Weighted clusters for the spin-1/2 XY model on the star lattice with the short diagonals of its dodecagons, J = (1, 1, 1), Δ = 0

Spins 1/2 sit on the infinite star lattice with the short diagonals of its dodecagons. Its 2D cell has six sites (A1 to A6), and A6(0,−1) is A6 shifted by (0,−1) cells. Each cell's 21 bonds form three symmetry classes:
class 1, J₁ = 1: A1–A2, A1–A4, A2–A4, A3–A5, A3–A6, A5–A6 (making triangles)
class 2, J₂ = 1: A1–A6(0,−1), A2–A5(−1,0), A3–A4 (making dimers)
class 3, J₃ = 1: A1–A3, A1–A3(0,−1), A1–A5(−1,0), A1–A5(0,−1), A2–A3, A2–A3(−1,0), A2–A6(−1,0), A2–A6(0,−1), A4–A5, A4–A5(−1,0), A4–A6, A4–A6(0,−1) (short diagonals, making a connected net)
H = Σ J (SˣᵢSˣⱼ + SʸᵢSʸⱼ + Δ SᶻᵢSᶻⱼ) counts each bond once, with Δ = 0 and ħ = 1. Bound the ground-state energy per site, e.

Bounds are rounded outwards (lower ones down, upper ones up), and a tiny safety margin can shift even round values. Gaps and percentages come from the printed numbers.

Let t₁, t₂, t₃ be the means of ⟨SˣSˣ + SʸSʸ⟩ over each class and z₁, z₂, z₃ those of ⟨SᶻSᶻ⟩ over each class. Then e = t₁ + 0.5 t₂ + 2t₃. One bond splits by its total Sᶻ, with levels −0.5, 0.5, 0. Term by term, e ≥ −(7/2) × 0.5 = −1.7500.

Any state bounds e from above. These repeat a unit along the given cell vectors, perhaps with commuting or disjoint gates on top, so that interval arithmetic can evaluate them on the infinite lattice.
optimized unit | repeated by | e ≤
24 unentangled spins | (2,−4) (1,0) | −0.3835
24 spins with 84 commuting gates exp(−iθSᶻSᶻ), one a bond, in local axes | (2,−4) (1,0) | −0.4209
one 16-site and one 8-site cluster | (2,−2) (1,1) | −0.4220
one 16-site and one 8-site cluster joined by four 4-site gates | (2,0) (0,2) | −0.4348

For Anderson's cluster bound, spread one cell's total couplings, 6 for t₁, 3 for t₂, 12 for t₃, 0 for z₁, 0 for z₂ and 0 for z₃, over the matching terms in a cluster, to make an operator W. Averaged over its symmetry copies, ⟨W⟩ = 6e in the ground state, so e ≥ λ/6 for its lowest eigenvalue λ. The weights can be tuned, and other terms added with weights that cancel over equivalent places, since neither changes that average. These are six of 50 clusters tried with tuned weights, each the best trade-off of bound and simplicity in its size range, except V, picked as a weaker contrast:
I, a triangle with two of its nine neighbours: A1, A3, A4, A2, A2(1,0)
II, A1 with four of its seven neighbours and two further sites: A1, A2, A4, A3, A5(−1,0), A2(1,0), A4(−1,0)
III, a triangle with six of its nine neighbours: A1, A3, A4, A2, A6(0,−1), A5, A6, A5(−1,0), A2(1,0)
IV, a tetrahedron with six of its ten neighbours and two further sites: A1, A2, A3, A4, A5(−1,0), A6(0,−1), A5(0,−1), A6(−1,0), A3(−1,0), A3(0,−1), A1(−1,1), A2(1,−1)
V, a class-1 triangle with its nine neighbours: A1, A2, A4, A3, A5(−1,0), A6(0,−1), A5, A6, A3(−1,0), A3(0,−1), A5(0,−1), A6(−1,0)
VI, a class-1 bond with its eight neighbours and four further sites: A1, A2, A4, A3, A5(−1,0), A6(0,−1), A3(−1,0), A3(0,−1), A5(0,−1), A6(−1,0), A4(−1,0), A4(0,−1), A1(−1,1), A2(1,−1)

The table has certified lower bounds on e, with the number of free weights in brackets. The gap is from a row's best bound to the best trial state's energy, relative to that energy's magnitude, 0.4348.
cluster | sites | bonds by class | equal weights | tuned weights | added pair terms | added four-site terms | gap | seconds
I | 5 | 3+1+3 | −0.6626 | −0.5561 (8) | none free | −0.5561 (11) | 28% | <0.1
II | 7 | 3+2+6 | −0.6252 | −0.5133 (6) | −0.5083 (8) | −0.5063 (13) | 16% | 0.2
III | 9 | 6+4+10 | −0.5391 | −0.4843 (34) | −0.4824 (52) | not run | 11% | 1
IV | 12 | 9+5+14 | −0.5183 | −0.4787 (24) | −0.4762 (40) | not run | 9.5% | 4
V | 12 | 12+3+12 | −0.5296 | −0.4817 (6) | none free | not run | 11% | 1
VI | 14 | 9+7+18 | −0.5114 | −0.4708 (30) | −0.4655 (60) | not run | 7.1% | 23
On VI, tuned weights close 53% of the gap from −0.5114 and added pair terms 6.9%.

Number the sites of V from 1 to 12. Each row's terms share its weight evenly.
for | terms | equal weight | mean in a ground state of that W | tuned weight
t₁ | 1–2, 1–3, 2–3 | 1.5 | 0.241 | 2.96
t₁ | 4–7, 4–8, 5–9, 5–12, 6–10, 6–11 | 3 | 0.000 | 1.64
t₁ | 7–8, 9–12, 10–11 | 1.5 | −0.500 | 1.4
t₂ | 1–6, 2–5, 3–4 | 3 | −0.310 | 3
t₃ | 1–4, 1–5, 2–4, 2–6, 3–5, 3–6 | 6 | −0.310 | 5.45
t₃ | 1–10, 1–11, 2–9, 2–12, 3–7, 3–8 | 6 | 0.000 | 6.55
z₁ | 1–2, 1–3, 2–3 | 0 | 0.009 | 1.01
z₁ | 4–7, 4–8, 5–9, 5–12, 6–10, 6–11 | 0 | 0.000 | −1.19
z₁ | 7–8, 9–12, 10–11 | 0 | −0.250 | 0.18
z₂ | 1–6, 2–5, 3–4 | 0 | −0.089 | 0
z₃ | 1–4, 1–5, 2–4, 2–6, 3–5, 3–6 | 0 | −0.089 | 2.3
z₃ | 1–10, 1–11, 2–9, 2–12, 3–7, 3–8 | 0 | 0.000 | −2.3
Equal weights let t₁ be −0.500 on 7–8 but 0.241 on the equivalent 1–2. Tuning gives these two terms the weights 0.47 and 0.99, and both means become 0.088 in a mixture of the tuned W's lowest states. For total Sᶻ = 0, 1, 2, 3, 4, W's lowest levels are −2.8901, −2.8871, −2.8901, −2.8734, −2.2244, and no other sector goes below the least of them. With these rounded weights, interval Cholesky factorization proves W ≥ −2.8901, so e ≥ −0.4817.

The best lower bound is the table's entry for VI with added pair terms, whose certificate isn't printed. So −0.4655 ≤ e ≤ −0.4348, which is 0.0513 to 0.0820 below the unentangled state's −0.3835.
uncertified mean | optimum of cluster VI | best trial state | difference × coefficient in e
t₁ | 0.1229 | 0.2019 | 0.0790
t₂ | −0.1947 | −0.2586 | −0.0320
t₃ | −0.2455 | −0.2537 | −0.0164
z₁ | 0.0146 | 0.0221 | 0.0000
z₂ | −0.0394 | −0.0441 | 0.0000
z₃ | −0.0583 | −0.0398 | 0.0000
The last column adds up to 0.0306, which differs from cluster VI's gap of 0.0307 owing to rounding.

Retuning cluster IV, without added terms, at other values of Δ gives these bounds, beside some of its uncertified means:
Δ | e ≥ | z₁ | z₂ | z₃
−0.6 | −0.5251 | 0.25 | 0.25 | 0.25
−0.4 | −0.4340 | 0.03 | −0.02 | −0.04
−0.2 | −0.4531 | 0.02 | −0.04 | −0.06
0.2 | −0.5083 | 0.01 | −0.05 | −0.07
0.4 | −0.5416 | 0.01 | −0.05 | −0.08
0.8 | −0.6179 | 0.02 | −0.07 | −0.10
Used as a trial state at another Δ, the original ground state has energy e + (z₁ + 0.5 z₂ + 2z₃)(Δ), which can't be below that row's bound. Since e ≤ −0.4348, Δ = 0.8 gives z₁ + 0.5 z₂ + 2z₃ ≥ (−0.6179 + 0.4348)/0.8 ≥ −0.229 and Δ = −0.4 gives z₁ + 0.5 z₂ + 2z₃ ≤ (−0.4340 + 0.4348)/(−0.4) ≤ −0.002.